Gap of an XYZ ferromagnet at its factorizing field on the square bilayer

Spins ½ sit on the square bilayer (each site has 4 in-plane bonds and 1 interlayer bond). H sums a term h over the bonds: P + (2/3)Q on in-plane bonds and P + Q on interlayer bonds, where P projects on 3|↑↑⟩ − 5|↓↓⟩ and Q on the singlet. Bound the least nonzero level Δ in the limit of large tori.

All bounds are rounded outwards (lower ones down, upper ones up). The percentage width comes from the printed bounds.

In Pauli matrices, h = 5/12 − (79/204)XX′ + (11/204)YY′ + (1/12)ZZ′ − (2/17)(Z + Z′) on in-plane bonds and h = 1/2 − (8/17)XX′ − (1/34)YY′ − (2/17)(Z + Z′) on interlayer bonds. The two uniform products of |↑⟩ ± (√15/5)|↓⟩ have zero energy, and overlap by 1/4 per site.

Upper bounds. Call one ground state's spin 0 and the orthogonal spin 1. Then h on in-plane bonds gives 01 the energy 79/102 and 11 the energy 2/17, with amplitude 11/102 for 01 ↔ 10 and −√15/17 for 01 ↔ 11; h on interlayer bonds gives 01 the energy 16/17 and 11 the energy 2/17, with amplitude −1/17 for 01 ↔ 10 and −√15/17 for 01 ↔ 11. Waves of a few flips become orthogonal to both ground states on large tori. One flip spread evenly over all sites costs 4 × 15/17 + 1 × 15/17 = 75/17. The normalized uniform waves of one flip, two on in-plane bonds and two on interlayer bonds have the matrix [[75/17,−2√30/17,−√30/17], [−2√30/17,113/17,0], [−√30/17,0,322/51]], whose lowest level gives Δ ≤ 4.20. The best one-flip Bloch wave found gives Δ ≤ 3.55. Bloch waves of all configurations within 1, 2 moves of one flip (7, 39 per cell, 0.04 s) give 3.512, 3.511, and 98.6% of the best one's weight is on single flips. Allowing up to 4 moves gains nothing in the first 4 digits.

Lower bounds come from H² ≥ γH. In H², products of disjoint bonds are ≥ 0, and adjacent ones obey {h,h′} ≥ −c(h + h′), with c set by the worse parity sector of three spins:
in-plane then in-plane, on ↓↑↑, ↑↓↑, ↑↑↓, ↓↓↓: h + h′ = [[61,−34,0,−45], [−34,68,−34,0], [0,−34,61,−45], [−45,0,−45,150]]/102, {h,h′} = [[1836,−2074,3181,−4905], [−2074,2312,−2074,3060], [3181,−2074,1836,−4905], [−4905,3060,−4905,11250]]/10404, c = 0.2162 ≤ 0.217
in-plane then interlayer, on ↑↑↑, ↓↓↑, ↓↑↓, ↑↓↓: h + h′ = [[54,−45,0,−45], [−45,126,−51,0], [0,−51,85,−34], [−45,0,−34,109]]/102, {h,h′} = [[486,−1170,1275,−915], [−1170,2550,−1853,1253], [1275,−1853,1156,−1428], [−915,1253,−1428,1700]]/3468, c = 0.2270 ≤ 0.227
Also (2/3)h ≤ h² ≤ h on in-plane bonds and h² = h on interlayer bonds. So the weakest bonds, the in-plane ones, are left with γ = 2/3 − 6 × 0.217 − 2 × 0.227 ≈ −1.1, which proves nothing.

Knabe's argument squares the star of bonds at each site, which counts each adjacent pair once and each h² twice. The star of 5 has gap ≥ 0.737. Then each bond is left with γ = 0.737 + 0.737 − 1, and Δ ≥ 0.474.
The squares of bonds have gap ≥ 1.187 (a root of 867x³ − 6069x² + 12910x − 8224) or 61/51. Square each instead, correct the count of h², and pay c for the adjacent pairs left over. Then the weakest bonds, the in-plane ones, are left with γ = 2 × 1.187 + 1 × 61/51 − 2 − 2 × 0.217, and Δ ≥ 1.13.

A semidefinite program instead splits H² − γH, sharing out its nearby products and each P and Q among clusters so that every cluster's operator is ≥ 0:
clusters added | shapes so far | unknown weights | Δ ≥ | seconds
three connected sites | 3 | 8 | fails (≈ −0.89) | 0.02
a site with its neighbours and all their mutual bonds | 4 | 15 | 0.651 | 0.05
loops of 4 sites | 6 | 26 | 1.81 | 0.06
all connected sets of 4 | 16 | 95 | 1.81 | 0.1
all connected sets of 5 | 51 | 533 | 2.12 | 1
two loops with a common bond, up to 7 sites | 55 | 598 | 3.426 | 2
Without the products of disjoint bonds, the last row would give 0.651.

So 3.426 ≤ Δ ≤ 3.511, a width of 2.4% of the upper bound.